Local energies of the spin-3/2 XXZ chain with single-ion anisotropy

Each site n ∈ ℤ has a spin Sₙ of length 3/2 (ħ = 1), and

H = Σₙ [SˣₙSˣₙ₊₁ + SʸₙSʸₙ₊₁ + 0.5 SᶻₙSᶻₙ₊₁ − 0.5 (Sᶻₙ)²].

Bound the ground-state energy per site, e, by Barta's inequality with Jastrow functions.

Bounds are rounded outwards (lower ones down, upper ones and ⟨H⟩ up), but values after ≈ are rounded to the nearest. Gaps come from the printed bounds.

Turning S₁, S₃, … by π about z leaves no positive off-diagonal element. The ground state is then nonnegative, so for any ψ > 0, e is an average of the local energy Hψ/ψ per site over configurations, and at least its minimum. For spins of length s and z component m, put ψ = φ Π √binomial(2s, s + m). A step from m to m ± 1 then contributes s ∓ m in place of a square root. Single and double arrows are m = ±½ and ±3/2.

For φ = 1 the local energy is 0 on the repeated pattern ⇑, −2 on ↑, −1.75 on ⇑↑, −4 on ⇑↓, −6.75 on ⇑⇓, −4.5 on ⇑⇑⇓ and −25/6 on ⇑↑⇓, and a search of all patterns finds nothing lower than −6.75.

For φ = Πₙ u^((Sᶻₙ)²), lowering Sᶻₙ and raising Sᶻₙ₊₁ multiplies φ by u^(−2Sᶻₙ + 2Sᶻₙ₊₁ + 2) (with the values before the move).

pattern | local energy | at u = 4/3
⇑ | 0 | 0.0000
↑ | −2u² | −3.5556
⇑↑ | −1.75 | −1.7500
⇑↓ | −1 − 3u⁻² | −2.6875
⇑⇓ | −2.25 − 4.5u⁻⁴ | −3.6738
↑↓ | −2.25 − 0.5u⁴ | −3.8302
↑↑↓ | −1.5 − (2/3)u² − (1/3)u⁴ | −3.7387

Each piece of the local energy depends on at most two consecutive spins, so a configuration is a path through overlapping words, and the lowest is a cycle. The table shows a few, including the lowest from a search of them all, the pattern ↑↓, so e ≥ −1241/324 ≈ −3.8302.

For φ = Πₙ u^((Sᶻₙ)²) v^(2 SᶻₙSᶻₙ₊₁), lowering Sᶻₙ and raising Sᶻₙ₊₁ multiplies φ by u^(−2Sᶻₙ + 2Sᶻₙ₊₁ + 2) v^(−2Sᶻₙ₋₁ + 2Sᶻₙ − 2Sᶻₙ₊₁ + 2Sᶻₙ₊₂ − 2).

pattern | local energy | at u = 14/13, v = 8/9
⇑ | 0 | 0.0000
↑ | −2u²v⁻² | −2.9357
⇑↑ | −0.25 − 1.5v² | −1.4352
⇑↓ | −1 − 3u⁻²v⁶ | −2.2760
⇑⇓ | −2.25 − 4.5u⁻⁴v¹⁰ | −3.2803
⇑⇑⇓⇓ | −1.125 − 2.25u⁻⁴v⁻² | −3.2421
↑↑↓↓ | −0.125 − v⁻² − u²v⁻² − 0.25u⁴v⁻² | −3.28403

With words of four spins, the search finds no cycle below the pattern ↑↑↓↓, so e ≥ −3.2841.

A matrix-product state of bond dimension 32 gives e ≤ −3.020. Each row below optimizes one factor for every product of z components of its type and of even degree. The factors printed above were simplified, so a row of the same type can do better. A gap is the distance to −3.020 as a fraction of that bound's depth below the infinite-temperature energy of −0.625.

products | factors | e ≥ | gap | some lowest patterns | ⟨H⟩ in ψ | time
one site | 1 | −3.75001 | 30% | ⇑⇓, ↑↓ | −2.491 | 0.01 s
pairs, distance ≤ 1 | 2 | −3.279 | 11% | ⇑⇓, ⇑⇑⇓⇓, ↑↑↓↓ | −2.923 | 0.01 s
pairs, distance ≤ 2 | 3 | −3.279 | 11% | ⇑⇓, ⇑⇑⇓⇓, ↑↑↓↓ | −2.897 | 0.03 s
pairs, distance ≤ 3 | 4 | −3.203 | 7.6% | ⇑⇓, ↑↑↓↓, ⇑⇑⇓⇓⇑⇓ | not computed | 0.7 s
degree ≤ 4, distance ≤ 2 | 12 | −3.154 | 5.6% | ⇑⇓, ↑↓, ⇑⇑⇓⇓ | −2.944 | 1 s
degree ≤ 4, distance ≤ 3 | 23 | −3.095 | 3.1% | ⇑⇓, ↑↓, ⇑⇑⇑⇓⇓⇓ | not computed | 7 s

So local energies and that state give −3.095 ≤ e ≤ −3.020. The lower bound comes from the optimized factors of the row “degree ≤ 4, distance ≤ 3”, by a separate certificate that is not printed. For comparison, locally translation-invariant density matrices on four spins give e ≥ −3.146 (0.2 s), a gap of 0.126, which is 1.7 times wider than the 0.075 of local energies.